Classical spins with Dzyaloshinskii–Moriya and single-ion terms on the square lattice, with J₁, D₁, J₂ and A

The infinite square lattice consists of the integer points (x, y), with metric R² = x² + y². Each site has a classical unit vector S in three dimensions, and each pair of class 1 has the energy J₁ S·S′ + D₁ n·(S×S′) and each pair of class 2 has the energy J₂ S·S′. For the separation (x, y) from S to S′, n is the shortest integer vector along (x, y, 0). Each site adds A S_z².

class | R² | example | pairs per site
1 | 1 | (0,0) to (1,0) | 2
2 | 2 | (0,0) to (1,1) | 2

Bound the ground-state energy per site, E₀, for (J₁, D₁, J₂, A) = (2, 1, −1, 2), (−3, 2, 3, 3), (5, 4, 3, 3) and (1, 1, 1, −3).

Decimal bounds are rounded outwards (lower ones down, upper ones up). Gaps come from the printed bounds.

The Luttinger–Tisza method relaxes |S| = 1 on every site to ⟨|S|²⟩ = 1 on average. The energy is then a quadratic form in Fourier modes, so E₀ ≥ min λ(k), where λ is the lowest eigenvalue of Λ = ½ Σ M e^(ik·r), summed over the separations r, with M the matrix of a bond S·MS′ (and twice the single-ion matrix at r = 0). Here k·r = ux + vy. The nonzero upper entries are
Λ(x,x) = Λ(y,y) = J₁(cos u + cos v) + 2J₂ cos u cos v
Λ(x,z) = −D₁ i sin v
Λ(y,z) = D₁ i sin u
Λ(z,z) = J₁(cos u + cos v) + 2J₂ cos u cos v + A

Symmetric points of the zone, with some exact eigenvalues, are:
k₁ = (0°, 0°): 2J₁ + 2J₂ (×2), 2J₁ + 2J₂ + A
k₂ = (180°, 0°): −2J₂ (×2), A − 2J₂
k₃ = (180°, 180°): 2J₂ − 2J₁ (×2), 2J₂ + A − 2J₁

For (2, 1, −1, 2), the largest singular value of M is √5 in class 1 and 1 in class 2, and the single-ion term is at least 0, so term by term E₀ ≥ −2·√5 − 2·1 ≥ −6.48.
In floating point, λ = 2, 2, −6 at the symmetric points. The least found is −6, at k₃. A grid of N steps along each reciprocal period misses at most B(2π/N)²/8, where B sums bounds on Λ's second derivatives in those phases. With B = 10, the grids N = 8, 64, 8192 (refined only where needed, in interval arithmetic) each have the least λ = −6, and so prove E₀ ≥ −6.78, −6.013, −6.0001.
Collinear spins with periods (1,1), (1,−1), pointing along [1,0,0] at (0,0); [−1,0,0] at (1,0), have energies per site, coupling by coupling, of (−4, 0, −2, 0) and E = −6. So −6.0001 ≤ E₀ ≤ −6. Relative to the size of the upper bound, the gaps were 8.0% (terms) and 0.0017% (Luttinger–Tisza, all from the grid and rounding).

For (−3, 2, 3, 3), the largest singular value of M is √13 in class 1 and 3 in class 2, and the single-ion term is at least 0, so term by term E₀ ≥ −2·√13 − 2·3 ≥ −13.22.
Here λ = 0, −6, 12 at the symmetric points. The least found is −6, at k₂. With B = 22, the grids N = 8, 64, 8192 each have the least λ = −6, and so prove E₀ ≥ −7.7, −6.027, −6.0001.
Collinear spins with periods (1,0), (0,2), pointing along [0,−1,0] at (0,0); [0,1,0] at (0,1), have energies (0, 0, −6, 0) and E = −6. So −6.0001 ≤ E₀ ≤ −6. The gaps were 120% (terms) and 0.0017% (Luttinger–Tisza, all from the grid and rounding).

For (5, 4, 3, 3), the largest singular value of M is √41 in class 1 and 3 in class 2, and the single-ion term is at least 0, so term by term E₀ ≥ −2·√41 − 2·3 ≥ −18.81.
Here λ = 16, −6, −4 at the symmetric points. The least found is −7.9035, at k = (180°, 75°). With B = 30, the grids N = 8, 64, 8192 have the least λ = −7.7720, −7.9015, −7.90348, and so prove E₀ ≥ −10.1, −7.938, −7.9035. The eigenvector there is elliptical, with axis ratio 0.68.
Coplanar spins, optimized in the 14-site cell with periods (2,0), (1,7) (directions not listed), have energies (−3.9399, −3.6797, −1.2721, 1.0979) and E ≤ −7.7938. So −7.9035 ≤ E₀ ≤ −7.7938. The gaps were 141% (terms) and 1.4% (Luttinger–Tisza).

For (1, 1, 1, −3), the largest singular value of M is √2 in class 1 and 1 in class 2, and the single-ion term is at least −3, so term by term E₀ ≥ −2·√2 − 2·1 − 3 ≥ −7.83.
Here λ = 1, −5, −3 at the symmetric points. The least found is −5, at k₂. With B = 8, the grids N = 8, 64, 8192 each have the least λ = −5, and so prove E₀ ≥ −5.62, −5.0097, −5.0001.
Collinear spins with periods (1,0), (0,2), pointing along [0,0,1] at (0,0); [0,0,−1] at (0,1), have energies (0, 0, −2, −3) and E = −5. So −5.0001 ≤ E₀ ≤ −5. The gaps were 57% (terms) and 0.0020% (Luttinger–Tisza, all from the grid and rounding).